Moment hierarchy for the spin-2 Heisenberg model on the fluorite net

Spins 2 sit on the infinite fluorite net (eight- and four-coordinated sites). Its 3D cell has three sites (A, B1, B2), and B1(1,0,0) is B1 shifted by (1,0,0) cells. Each cell's eight bonds are equivalent, with J = 1: A–B1, A–B1(1,0,0), A–B1(0,1,0), A–B1(0,0,−1), A–B2, A–B2(0,1,0), A–B2(−1,1,0), A–B2(0,1,1).
H = Σ J Sᵢ·Sⱼ counts each bond once, with ħ = 1. Bound the ground-state energy per site, e.

Bounds and proved ranges are rounded outwards (lower ends down, upper ends up), and a tiny safety margin can shift even round values. Gaps and percentages come from the printed numbers.

Let c be the mean of ⟨S·S⟩ over the bonds. Then e = (8/3)c. Squares give a first bound. Their four-spin terms cancel by S×S = iS, and an unbonded pair is given its extreme S·S.
Let S be A's spin, and L the sum over B1, B1(1,0,0), B1(0,1,0), B1(0,0,−1), B2, B2(0,1,0), B2(−1,1,0), B2(0,1,1). For U = −17S − 2L + iS×L and V = 34 + S·L,
  0 ≤ U†·U + V² = 2890 + 165S·L + 10L².
On average S·L = 8c and L² ≤ 272, so 1320c ≥ −5610.
Multiplying by 0.00202 gives e ≥ −11.3322 + R, with the remainder R = 0.00027 c (rounded away from zero). Since c ≥ −6, R ≥ −0.00162. So e ≥ −11.3339.

Any state bounds e from above. These repeat a unit along the given cell vectors, perhaps with commuting or disjoint gates on top, so that interval arithmetic can evaluate them on the infinite lattice.
optimized unit | repeated by | e ≤
three unentangled spins | (1,0,0) (0,1,0) (0,0,1) | −10.6666
three spins with 8 commuting gates exp(−iθSᶻSᶻ), one a bond, in local axes | (1,0,0) (0,1,0) (0,0,1) | −11.1202
two 6-site clusters | (1,1,1) (1,−1,1) (1,−1,−1) | −10.8443
one 6-site cluster joined by two 2-site gates | (1,0,0) (0,1,2) (0,1,0) | −10.9064

The matrix ⟨P†Q⟩ over any list of operators is positive semidefinite in every state. A ground state averaged over symmetries keeps its energy, so entries can be equated under translations and 48 point operations, and many vanish or coincide by spin symmetries and time reversal. Optimizing over the remaining entries, or moments, is a semidefinite program, whose dual certificate is verified in interval arithmetic. Lists are centred on A and B1, with 1 included, and reach is the sum of an operator's sites' distances from the centre, in bonds. For example, with A, B1, B2 as sites 0 to 2, the matrix's real part, summed over components, includes
P \ Q | S₀ | S₁ | S₂ | iS₀×S₁ | iS₀×S₂
S₀ | 6 | c | c | −c | −c
S₁ | c | 6 | ⟨S₁·S₂⟩ | c | 0
S₂ | c | ⟨S₁·S₂⟩ | 6 | 0 | c
iS₀×S₁ | −c | c | 0 | 36 − c − ⟨(S₀·S₁)²⟩ | 6⟨S₁·S₂⟩ − Re⟨(S₀·S₁)(S₀·S₂)⟩
iS₀×S₂ | −c | 0 | c | 6⟨S₁·S₂⟩ − Re⟨(S₀·S₁)(S₀·S₂)⟩ | 36 − c − ⟨(S₀·S₂)²⟩

rung | operators added (how many at each centre) | moments | e ≥ | relative gap to −11.1202 | seconds
1 | Sᵢ to reach 1 (9+5) | 5 | −16.0001 | 44% | <0.1
2 | Sᵢ to reach 4 (111+133) | 67 | −16.0001 | 44% | 0.2
3 | Sᵢ·Sⱼ on bonds to reach 5 (104+92) | 147 | −16.0001 | 44% | 0.4
4 | Sᵢ×Sⱼ on bonds to reach 3 (32+32) | 186 | −11.3688 | 2.2% | 0.8
5 | rank-2 SᵢSⱼ on bonds to reach 5 (104+92) | 296 | −11.3686 | 2.2% | 1
6 | products of spins two steps apart to reach 2 (120+84) | 700 | −11.2050 | 0.76% | 2
7 | three-spin products to reach 2 (112+24) | 963 | −11.2010 | 0.73% | 3
8 | Sᵢ·Sⱼ on bonds to reach 9 (440+420); Sᵢ×Sⱼ on bonds to reach 7 (224+224); rank-2 SᵢSⱼ on bonds to reach 9 (440+420) | 2695 | −11.1934 | 0.66% | 58
Rank 2 is the symmetric traceless part of the tensor product, and pairs two steps apart get all three products. Three-spin products live on connected triples, as Sᵢ(Sⱼ·Sₖ) and Sᵢ·(Sⱼ×Sₖ). The levels of an eight-arm star require 8c ≥ −34, but rungs 1, 2, 3, 4 and 5 have −48.000, −48.000, −48.000, −34.106 and −34.106. Rung 6 has −33.615.

Starting from rung 7's −11.2010, each group of operators is either dropped or extended by one shell, and the extensions' gains were used to choose rung 8:
operators | e ≥ if dropped | next reach (how many) | moments | e ≥ if extended
Sᵢ | −11.3333 | 5 (239+197) | 1328 | −11.1991
Sᵢ·Sⱼ on bonds | −11.2138 | 7 (224+224) | 1194 | −11.2010
Sᵢ×Sⱼ on bonds | −11.3475 | 5 (104+92) | 963 | −11.1974
rank-2 SᵢSⱼ on bonds | −11.2010 | 7 (224+224) | 1646 | −11.2010
products of spins two steps apart | −11.2544 | 4 (552+480) | 2195 | −11.1981
three-spin products | −11.2050 | 3 (208+136) | 1411 | −11.1970
Dropping Sᵢ×Sⱼ on bonds costs most, 0.1465 or 181% of that rung's gap. Of the extensions that were run, that of three-spin products gains most, 0.004 or 5.0% of that rung's gap.

Rung 8 raises the −11.3339 worked out above to −11.1934, with a separate certificate that isn't printed. So −11.1934 ≤ e ≤ −11.1202, which is 0.4536 to 0.5268 below the unentangled state's −10.6666. Quantum Monte Carlo on 1536 sites at temperature 1/20 gives an uncertified −11.1772 ± 0.0024, 22% of the way from the lower bound to the upper. Minimizing and maximizing a mean under rung 7 and e ≤ −11.1202 bounds it too.
symmetry-averaged mean | rung 8, uncertified | proved range
S·S on A–A(1,0,0) (2 steps) | 3.784 | 3.539 to 3.937
S·S on A–B2(1,0,0) (3 steps) | −3.803 | −3.979 to −3.552
S·S on A–B1(−1,0,0) (3 steps) | −3.789 | −3.980 to −3.490
S·S on A–A(1,1,1) (4 steps) | 3.714 | 3.179 to 3.982
S·S on A–A(1,1,0) (4 steps) | 3.703 | 3.246 to 3.947